Bounds without integrals for a well between two plateaus

(a) A particle on the line has H = −d²/dx² + V with V = 8 tanh⁴x − (1/4) tanh x (ħ²/2m = 1). E₀ is its lowest energy. Enclose E₀ between the extremes of local energies.
(b) As in (a), with V = 8 tanh⁴x − (1/2) tanh x.

Bounds are rounded outwards (lower ones down, upper ones up). Gaps and percentages come from the rounded numbers as printed.

(a) Put t = tanh x ∈ (−1, 1), so that t′ = 1 − t² and V = 8t⁴ − t/4, which tends to 33/4 on the left and 31/4 on the right.

The positive function φ = exp(−∫W dx) has the local energy U = Hφ/φ = V + W′ − W². Barta's inequality gives E₀ ≥ inf U. If φ has finite energy, its energy is an average of U, so E₀ ≤ sup U too.

With W = bt³ + at, U = −b²t⁶ + (−2ab − 3b + 8)t⁴ + (−a² − a + 3b)t² − t/4 + a, and inf U is largest near a = 1.42 and b = 1.12. For W = 9t³/8 + 11t/8,
  W′ = −27t⁴/8 + 2t² + 11/8 and W² = 81t⁶/64 + 99t⁴/32 + 121t²/64
  U = −81t⁶/64 + 49t⁴/32 + 7t²/64 − t/4 + 11/8
  U − 95/72 = −81t⁶/64 + 49t⁴/32 + 7t²/64 − t/4 + 1/18 = (t − 1/3)²[(1 − t)[(t + 1)[(81/64)(t + 1/3)² + 1/64] + 1/96] + 23/72] + (1/18)(t − 1/6)² ≥ 0
so E₀ ≥ 95/72 > 1.319.

The same form can make sup U small instead. For W = 23t³/20 + 31t/20,
  W′ = −69t⁴/20 + 19t²/10 + 31/20 and W² = 529t⁶/400 + 713t⁴/200 + 961t²/400
  U = −529t⁶/400 + 197t⁴/200 − 201t²/400 − t/4 + 31/20
  8/5 − U = (5/16)(t + 2/5)² + (529/400)t²(t² − 3/8)² + 11t⁴/1600 + 103t²/25600 ≥ 0
so E₀ ≤ 8/5 = 1.6. Here W runs from −27/10 to 27/10, so φ decays at both ends.

So 1.319 ≤ E₀ ≤ 1.600, a gap of 19% of the zero-point energy (1.51). Numerically (uncertified) E₀ ≈ 1.4684. On the same scale the lower bound misses it by 9.9%, and the upper by 8.7%.

(b) Put t = tanh x ∈ (−1, 1), so that t′ = 1 − t² and V = 8t⁴ − t/2, which tends to 17/2 on the left and 15/2 on the right.

With W = bt³ + at, U = −b²t⁶ + (−2ab − 3b + 8)t⁴ + (−a² − a + 3b)t² − t/2 + a, and inf U is largest near a = 1.36 and b = 1.15. For W = 5t³/4 + 5t/4,
  W′ = −15t⁴/4 + 5t²/2 + 5/4 and W² = 25t⁶/16 + 25t⁴/8 + 25t²/16
  U = −25t⁶/16 + 9t⁴/8 + 15t²/16 − t/2 + 5/4
  U − 47/40 = −25t⁶/16 + 9t⁴/8 + 15t²/16 − t/2 + 3/40 = (t − 1/5)²[(1 − t)[(t + 1)[(25/16)(t + 1/5)² + 9/16] + 9/40] + 433/7100] + (529/3550)(t − 117/230)² ≥ 0
so E₀ ≥ 47/40 > 1.17.

The same form can make sup U small instead. For W = t³ + 5t/3,
  W′ = −3t⁴ + 4t²/3 + 5/3 and W² = t⁶ + 10t⁴/3 + 25t²/9
  U = −t⁶ + 5t⁴/3 − 13t²/9 − t/2 + 5/3
  7/4 − U = t⁶ − 5t⁴/3 + 13t²/9 + t/2 + 1/12 = (t + 1/6)²[(t + 5/6)²[(t − 1)² + 1/18] + (t/6 + 1495/2664)] + (9/592)(t + 143/81)² ≥ 0
so E₀ ≤ 7/4 = 1.75. Here W runs from −8/3 to 8/3, so φ decays at both ends.

So 1.17 ≤ E₀ ≤ 1.75, a gap of 37% of the zero-point energy (1.55). Numerically (uncertified) E₀ ≈ 1.457. On the same scale the lower bound misses it by 19%, and the upper by 19%.